Anticommuting sets for a compass model in a field on an infinite decorated chain of three sites per cell

Each site has a spin ½ with Pauli matrices X, Y, Z, and a string is a product of these. H is the sum of h over all shifts of the site numbers by multiples of 3. Enclose the ground-state energy per cell, e₀, for
  (a) h = −4X₁X₂ − 3Z₁Z₃ − 2Y₂Y₆ − 3X₃X₆ − 2Y₁ − Y₂ − Y₃
  (b) h = −Y₁Y₂ − 2Z₁Z₃ − X₂X₆ − 2Y₃Y₆ − X₁ − 2X₂ − X₃
  (c) h = −3X₁X₂ − 4Y₁Y₃ − Z₂Z₆ − 4X₃X₆ − X₁ − 2X₂ − 2X₃ − Z₁ − Z₂ − Z₃

Bounds are rounded outwards (lower ones down, upper ones up). Percentages come from the rounded numbers as printed.

(a) Giving each term its own lowest eigenvalue, e₀ ≥ −16. After averaging the state over shifts, a string and its shifts have the same mean. These terms anticommute:
  X₁X₂ with Z₁Z₃, Y₂Y₆, Y₁, Y₂
  Z₁Z₃ with X₃X₆, Y₁, Y₃
  Y₂Y₆ with X₃X₆, Z₄Z₆, X₆X₉
  X₃X₆ with Y₃, Z₄Z₆, Y₆
A sum Σ aP of mutually anticommuting strings squares to Σ a², so it is at least −√(Σ a²). Splitting the terms into such groups,
  −2Y₁ − 4X₁X₂ − 3Z₁Z₃ ≥ −√(4 + 16 + 9) = −√29
  −3X₃X₆ − 2Y₂Y₆ ≥ −√(9 + 4) = −√13
  −Y₂ − Y₃ ≥ −2 (term by term)
and e₀ ≥ −2 − √13 − √29 ≥ −10.9908.

Putting a = ⟨P⟩ gives Σ⟨P⟩² ≤ 1 on any such set. These inequalities can be added with weights, even where the sets overlap. The weighted sets
  2 × {X₁X₂, Y₂}
  5 × {X₁X₂, Z₁Z₃, Y₁}
  2 × {Z₁Z₃, X₃X₆, Y₃}
  4 × {Y₂Y₆, X₃X₆, Z₄Z₆}
add up to 7⟨X₁X₂⟩² + 11⟨Z₁Z₃⟩² + 4⟨Y₂Y₆⟩² + 6⟨X₃X₆⟩² + 5⟨Y₁⟩² + 2⟨Y₂⟩² + 2⟨Y₃⟩² ≤ 13. By Cauchy–Schwarz, with each squared coupling divided by its coefficient in that sum,
  ⟨h⟩² ≤ 13·(16/7 + 9/11 + 4/4 + 9/6 + 4/5 + 1/2 + 1/2) = 74113/770,
so e₀ ≥ −9.8108.

For an upper bound, take the state (unnormalized, with Z = 1 on ↑), repeated every three sites:
  (1 − 2i)|↑↑↑⟩ + 2i|↑↑↓⟩ + (6 + 3i)|↑↓↑⟩ − 5|↑↓↓⟩ + (5 + 2i)|↓↑↑⟩ − 7|↓↑↓⟩ + (−1 + 2i)|↓↓↑⟩ − 4i|↓↓↓⟩ on sites 1, 2 and 3, with ⟨Y₁⟩ = 61/89, ⟨Y₂⟩ = 65/89, ⟨X₃⟩ = −77/89, ⟨Y₃⟩ = 35/89, ⟨X₁X₂⟩ = 58/89, ⟨Z₁Z₃⟩ = 26/89
A term's mean is the product of its parts' means in the blocks. This gives ⟨h⟩ = −4·(58/89) − 3·(26/89) − 2·(65/89)·(35/89) − 3·(−77/89)·(−77/89) − 2·(61/89) − 65/89 − 35/89 ≤ −8.7975.

Hence −9.8108 ≤ e₀ ≤ −8.7975, a gap of 12% of the trial energy's depth below the spectrum's mean (at 0). A ring of 12 sites gives −9.078 (uncertified).

(b) Term by term, e₀ ≥ −10. These terms anticommute:
  Y₁Y₂ with Z₁Z₃, X₂X₆, X₁, X₂
  Z₁Z₃ with Y₃Y₆, X₁, X₃
  X₂X₆ with Y₃Y₆, Z₄Z₆, Y₆Y₉
  Y₃Y₆ with X₃, Z₄Z₆, X₆
Grouping the terms,
  −2X₂ − Y₁Y₂ ≥ −√(4 + 1) = −√5
  −X₂X₆ − 2Z₄Z₆ − 2Y₃Y₆ ≥ −√(1 + 4 + 4) = −3
  −X₁ − X₃ ≥ −2 (term by term)
and e₀ ≥ −5 − √5 ≥ −7.2361.

The weighted sets
  5 × {Y₁Y₂, X₂}
  3 × {Y₁Y₂, Z₁Z₃, X₁}
  4 × {Z₁Z₃, Y₃Y₆, X₃}
  4 × {X₂X₆, Y₃Y₆, Z₄Z₆}
add up to 8⟨Y₁Y₂⟩² + 11⟨Z₁Z₃⟩² + 4⟨X₂X₆⟩² + 8⟨Y₃Y₆⟩² + 3⟨X₁⟩² + 5⟨X₂⟩² + 4⟨X₃⟩² ≤ 16. By Cauchy–Schwarz,
  ⟨h⟩² ≤ 16·(1/8 + 4/11 + 1/4 + 4/8 + 1/3 + 4/5 + 1/4) = 6922/165,
so e₀ ≥ −6.4770.

For an upper bound, take the state, repeated every three sites:
  6|↑↑↑⟩ + (2 + 3i)|↑↑↓⟩ + 7|↑↓↑⟩ + (3 + 4i)|↑↓↓⟩ + 5|↓↑↑⟩ + (4 + 6i)|↓↑↓⟩ + 3|↓↓↑⟩ + (3 + 5i)|↓↓↓⟩ on sites 1, 2 and 3, with ⟨X₁⟩ = 212/243, ⟨X₂⟩ = 26/27, ⟨X₃⟩ = 124/243, ⟨Y₃⟩ = 182/243, ⟨Y₁Y₂⟩ = 64/243, ⟨Z₁Z₃⟩ = 11/27
This gives ⟨h⟩ = −64/243 − 2·(11/27) − (26/27)·(124/243) − 2·(182/243)·(182/243) − 212/243 − 2·(26/27) − 124/243 ≤ −6.0001.

Hence −6.4770 ≤ e₀ ≤ −6.0001, a gap of 7.9% of the trial energy's depth below the spectrum's mean (at 0). A ring of 12 sites gives −6.177.

(c) Term by term, e₀ ≥ −20. These terms anticommute:
  X₁X₂ with Y₁Y₃, Z₂Z₆, Z₁, Z₂
  Y₁Y₃ with X₃X₆, X₁, X₃, Z₁, Z₃
  Z₂Z₆ with X₃X₆, X₂, Y₄Y₆, X₆X₉, X₆
  X₃X₆ with Z₃, Y₄Y₆, Z₆
  X₁ with Z₁
  X₂ with Z₂
  X₃ with Z₃
Grouping the terms,
  −Z₁ − 3X₁X₂ ≥ −√(1 + 9) = −√10
  −2X₂ − Z₂ ≥ −√(4 + 1) = −√5
  −2X₃ − Z₃ ≥ −√(4 + 1) = −√5
  −4X₃X₆ − Z₂Z₆ − 4Y₄Y₆ ≥ −√(16 + 1 + 16) = −√33
  −X₁ ≥ −1
and e₀ ≥ −1 − 2√5 − √10 − √33 ≥ −14.3790.

The weighted sets
  2 × {X₂, Z₂}
  3 × {X₁X₂, Y₁Y₃, Z₁}
  1 × {Y₁Y₃, X₁, Z₁}
  2 × {Y₁Y₃, X₃, Z₃}
  1 × {Y₁Y₃, X₃X₆, Z₃}
  3 × {Z₂Z₆, X₃X₆, Y₄Y₆}
add up to 3⟨X₁X₂⟩² + 10⟨Y₁Y₃⟩² + 3⟨Z₂Z₆⟩² + 4⟨X₃X₆⟩² + ⟨X₁⟩² + 2⟨X₂⟩² + 2⟨X₃⟩² + 4⟨Z₁⟩² + 2⟨Z₂⟩² + 3⟨Z₃⟩² ≤ 12. By Cauchy–Schwarz,
  ⟨h⟩² ≤ 12·(9/3 + 16/10 + 1/3 + 16/4 + 1 + 4/2 + 4/2 + 1/4 + 1/2 + 1/3) = 901/5,
so e₀ ≥ −13.4239.

For an upper bound, take these blocks side by side, repeated every three sites:
  5|↑↑⟩ + 5|↑↓⟩ + 5|↓↑⟩ + 3|↓↓⟩ on sites 1 and 3, with ⟨X₁⟩ = ⟨X₃⟩ = 20/21, ⟨Z₁⟩ = ⟨Z₃⟩ = 4/21, ⟨Y₁Y₃⟩ = 5/21
  4|↑⟩ + 3|↓⟩ on site 2, with ⟨X₂⟩ = 24/25, ⟨Z₂⟩ = 7/25
This gives ⟨h⟩ = −3·(20/21)·(24/25) − 4·(5/21) − (7/25)·(4/21) − 4·(20/21)·(20/21) − 20/21 − 2·(24/25) − 2·(20/21) − 4/21 − 7/25 − 4/21 ≤ −12.8147.

Hence −13.4239 ≤ e₀ ≤ −12.8147, a gap of 4.8% of the trial energy's depth below the spectrum's mean (at 0). A ring of 12 sites gives −12.902.